The vertical singlet–triplet gap of vinyl acetate, by partitioning

Vinyl acetate, C₄H₆O₂, has the SMILES C=COC(C)=O, whose order numbers its heavy atoms. Its heavy atoms are held planar, with these (x, y, z) in Å and their images under x → −x: C1 (0, 0.03, −2.55), C2 (0, 0.57, −1.34), O3 (0, −0.24, −0.22), C4 (0, 0.36, 1.01), C5 (0, −0.68, 2.10), O6 (0, 1.56, 1.17), H on C1 (0, −1.05, −2.70), H on C1 (0, 0.67, −3.43), H on C5 (0.88, −1.32, 2.01), H on C5 (0, −0.19, 3.07). The other hydrogens lie on the outer bisectors, with C–H = 1.09 Å. π means odd in x. Ĥ is the Coulomb Hamiltonian of 8 π electrons (38 more are frozen) in 7 orbitals: π₁² π₂² π₃² π₄² of Hartree–Fock (RHF) in cc-pVDZ, and the 3 virtual π combinations closest to the STO-3G space. Its rounded integrals define a finite-basis problem, not the continuum one. Energies are in mEh, with totals counted from E(RHF) = −304.703 Eh. The Fock levels are π₁ −662 (41% on O3), π₂ −575 (38% on C5), π₃ −498 (58% on O6), π₄ −361 (50% on C1), π₅ 233 (51% on C4), π₆ 305 (43% on C2) and π₇ 631 (49% on H). Percentages are uncertified weights of orbitals on atoms (all H together) and, below, of vectors in excitations i → a of the RHF determinant (only the largest are listed). The active orbitals are then relaxed to minimize the mean energy of the two states below (CASSCF), and keep their names.

Bound G = E(triplet) − E(singlet) between the lowest states of each spin in these orbitals (labels in Cs), from growing sets of perturbatively selected configurations. Bounds are rounded outwards. Widths are taken from the printed bounds; other table entries, intermediate steps and diagnostics use unrounded values.

As an exception, the bounds on G come from the printed bounds on the two energies. The Ritz bound U is rounded up.

Each set starts from the heaviest configuration in its spin's lowest state, as found by an untimed diagonalization. The kept configurations give a Ritz bound U, with residual r. Replacing Ĥ's block among the others by anything smaller gives a lower bound, as a small Schur complement. Two choices are a flat floor q, and a scaled diagonal U + κ(D − U), with D each configuration's mean energy. The best q and κ are found from that whole block, and proved by Cholesky factorizations. For small r, the scaled bound is usually about U − e₂/κ, where e₂ = Σr²/(D − U) is the second-order correction.

The singlet (490 ¹A′ states) starts from RHF's occupations. Its largest second-order terms are 12.6 (π₄² → π₆²), 12.2 (π₃² → π₅²) and 3.75 (π₃² → π₅ π₆). With a residual norm of 245.11 and q = 317, the flat bound is 160.16 − √(156.84² + 245.11²) ≈ −130.9.
kept | ms | U | ‖r‖ | q | flat bound | e₂ | κ | scaled bound | state that limits κ
1 | 35 | 3.4 | 245 | 317 | −130.9 | 54.7 | 0.42 | −101.1 | 31% π₃ π₄ → π₅ π₆
5 | 34 | −30.6 | 191 | 320 | −117.6 | 26.2 | 0.47 | −83.0 | 36% π₃ π₄ → π₅ π₆
15 | 35 | −45.9 | 147 | 327 | −101.8 | 13.3 | 0.58 | −69.3 | 15% π₁ π₄ → π₅ π₆
44 | 33 | −57.6 | 79.7 | 558 | −69.3 | 3.10 | 0.60 | −63.2 | 30% π₂ π₄ → π₆ π₇
105 | 39 | −60.62 | 34.3 | 618 | −62.59 | 0.448 | 0.62 | −61.39 | 20% π₂ π₃ π₄ → π₅ π₆ π₇
220 | 66 | −61.04 | 15.0 | 1035 | −61.27 | 0.0799 | 0.70 | −61.17 | 18% π₁² π₄ → π₅ π₆ π₇
With 105 kept, the scaled bound is 0.26 under the uncertified −61.133, and the flat one 1.5. Plain U − e₂ is no bound: with 1 kept it gives −51.3, above that −61.133.

The triplet (588 ³A′ states) starts from π₄ → π₆. Its largest second-order terms are 123 (π₄ → π₅), 16.3 (π₃ → π₅) and 13.0 (π₃² π₄ → π₅² π₆). With a residual norm of 260.85 and q = 245, the flat bound is 241.63 − √(3.37² + 260.85²) ≈ −19.3.
kept | ms | U | ‖r‖ | q | flat bound | e₂ | κ | scaled bound | state that limits κ
1 | 63 | 238.3 | 261 | 245 | −19.3 | 186 | 0.03 | −10.4 | 65% π₃ → π₅
5 | 59 | 135.6 | 187 | 418 | 42.1 | 27.6 | 0.41 | 76.2 | 45% π₃ π₄ → π₅ π₆
16 | 56 | 118.7 | 145 | 532 | 69.6 | 13.2 | 0.55 | 94.5 | 18% π₂ π₄ → π₆ π₇
52 | 56 | 109.2 | 90.2 | 638 | 91.6 | 4.24 | 0.56 | 101.1 | 25% π₂ π₄ → π₆ π₇
121 | 59 | 105.8 | 52.3 | 643 | 99.8 | 1.29 | 0.57 | 103.3 | 30% π₂ π₄ → π₆ π₇
265 | 110 | 104.47 | 17.0 | 694 | 103.93 | 0.119 | 0.67 | 104.28 | 19% π₁ → π₇
With 121 kept, the scaled bound is 1.0 under the uncertified 104.341, and the flat one 4.5. Plain U − e₂ is no bound: with 5 kept it gives 108.0, above that 104.341. Ignoring the signs outside the kept 121, as Gershgorin's discs do, would cut κ from 0.57 to −0.08.

Row by row, with the better lower bound, G lies in [−13.8, 339.4], [106.8, 218.6], [140.4, 188.0], [158.7, 172.4], [163.92, 167.19] and [165.32, 165.64]. The last is [4.4985, 4.5073] eV, with a width of 0.19% of the uncertified |G| = 165.5 mEh. In this space the singlet is lower, as row 2 is the first to show.

Varying C4–C5 (moving its two sides rigidly), with new orbitals and about 45% kept:
C4–C5 | singlet | energy | triplet | energy | G
1.30 Å | ¹A′, 92% RHF's occupations | [−27.13, −26.96] | ³A′, 74% π₄ → π₆ | [138.61, 138.88] | [165.57, 166.01]
1.51 Å | ¹A′, 92% RHF's occupations | [−61.17, −61.04] | ³A′, 70% π₄ → π₆ | [104.28, 104.47] | [165.32, 165.64]
1.70 Å | ¹A′, 92% RHF's occupations | [−42.694, −42.628] | ³A′, 68% π₄ → π₆ | [122.61, 122.73] | [165.238, 165.424]
1.80 Å | ¹A′, 92% RHF's occupations | [−25.904, −25.854] | ³A′, 67% π₄ → π₆ | [139.360, 139.451] | [165.214, 165.355]